A two-electron CdSe quantum dot in a magnetic field

Two electrons move in a continuous plane with ħω₀ = 10 meV of parabolic confinement and a perpendicular field of 3 T. CdSe is modelled by one band with m* = 0.13, dielectric constant 9.5 and |g*| = 0.7, taking 1 hartree = 27211.4 meV and μ_B = 0.057884 meV/T as exact. Is the ground state a singlet or a triplet?

Bounds on ε, on energies and on the fields at which levels change order are rounded outwards (lower ones down, upper ones up). Percentages come from the printed bounds.

In meV, ½ħω_c = 0.057884 × 3/0.13 = 1.335785, ħω = √(10² + 1.335785²) = 10.08882, and the effective hartree is 27211.4 × 0.13/9.5² = 39.19648. So the relative motion is p² + r²/4 + λ/r with λ = √(39.19648/10.08882) = 1.971076. If λ/r raises its lowest level of angular momentum m by ε, the energy is 10.08882(2 + m + ε) − 1.335785m, less 0.7 × 0.057884 × 3 = 0.121556 for the triplets of odd m. Only m ≥ 0 can win.

In the free state, Bazley gives ε ≥ min(λ/⟨r⟩, 2), and first order ε ≤ λ⟨r⟩/(2m + 1). The tangent 1/r ≥ 3/2a − r²/2a³ leaves an oscillator.
m | ⟨r⟩ | Bazley | a | tangent | first order
0 | √(π/2) | 1.572 | 1.8 | 1.6426 + 1(√0.3240 − 1), so 1.211 | 2.471
1 | (3/2)√(π/2) | 1.048 | 2.2 | 1.3439 + 2(√0.6298 − 1), so 0.931 | 1.236
2 | (15/8)√(π/2) | 0.838 | 2.6 | 1.1372 + 3(√0.7757 − 1), so 0.779 | 0.927

Now let f be that state times n powers of r. Rayleigh–Ritz gives upper bounds, and the inner projection λ/r ≥ λ|g⟩⟨g|r|g⟩⁻¹⟨g|, on the functions g = (free Hamiltonian − energy)f, gives lower ones.
m | at λ = 0 | simple bounds | n = 8
0 | 20.178 | [36.037, 45.108] | [37.34725, 37.34726]
1 | 28.809 | [39.382, 41.279] | [40.17510, 40.17511]
2 | 37.684 | [46.138, 47.037] | [46.62644, 46.62645]
The tangent at a = 3 puts m = 3 above 53.195 even with the Zeeman term, and rises by about 8.0 for each further m. So the ground state is the m = 0 singlet, with the m = 1 triplet 2.82784 to 2.82786 meV higher. Of the listed m, the simple bounds would leave m = 0 and 1 open.

The first five m have these energies at other fields, where a higher m may lie lower.
B (T) | ħω | λ | m = 0 | m = 1 | m = 2 | m = 3 | m = 4
0 | √(100 + 0²) = 10.00 | 1.980 | [37.075, 37.076] | [41.311, 41.312] | [48.901, 48.902] | [57.547, 57.548] | [66.660, 66.661]
0.75 | √(100 + 0.3339²) = 10.01 | 1.979 | [37.092, 37.093] | [40.967, 40.968] | [48.258, 48.259] | [56.545, 56.546] | [65.359, 65.360]
1.5 | √(100 + 0.6679²) = 10.02 | 1.978 | [37.143, 37.144] | [40.663, 40.664] | [47.665, 47.666] | [55.603, 55.604] | [64.129, 64.130]
4.5 | √(100 + 2.004²) = 10.20 | 1.960 | [37.683, 37.684] | [39.843, 39.844] | [45.781, 45.782] | [52.424, 52.425] | [59.905, 59.906]
6 | √(100 + 2.672²) = 10.35 | 1.946 | [38.147, 38.148] | [39.662, 39.663] | [45.122, 45.123] | [51.178, 51.179] | [58.196, 58.197]
9 | √(100 + 4.0074²) = 10.773 | 1.907 | [39.432, 39.433] | [39.723, 39.724] | [44.330, 44.331] | [49.320, 49.321] | [55.526, 55.527]

These selected pairs of levels provably change order:
m | n | between (T) | width/upper end | time
0 and 1 | 2 | 9.44 and 10.04 | 6.0% | 0.28 s
0 and 1 | 3 | 9.7436 and 9.7476 | 0.041% | 0.25 s
0 and 1 | 4 | 9.74453 and 9.74466 | 0.0013% | 0.24 s
0 and 1 | 6 | 9.74455 and 9.74456 | 0.00010% | 0.23 s
1 and 3 | 8 | 37.36519 and 37.36520 | 2.7×10⁻⁵% | 0.28 s
1 and 2 | 8 | 51.77730 and 51.77731 | 1.9×10⁻⁵% | 0.37 s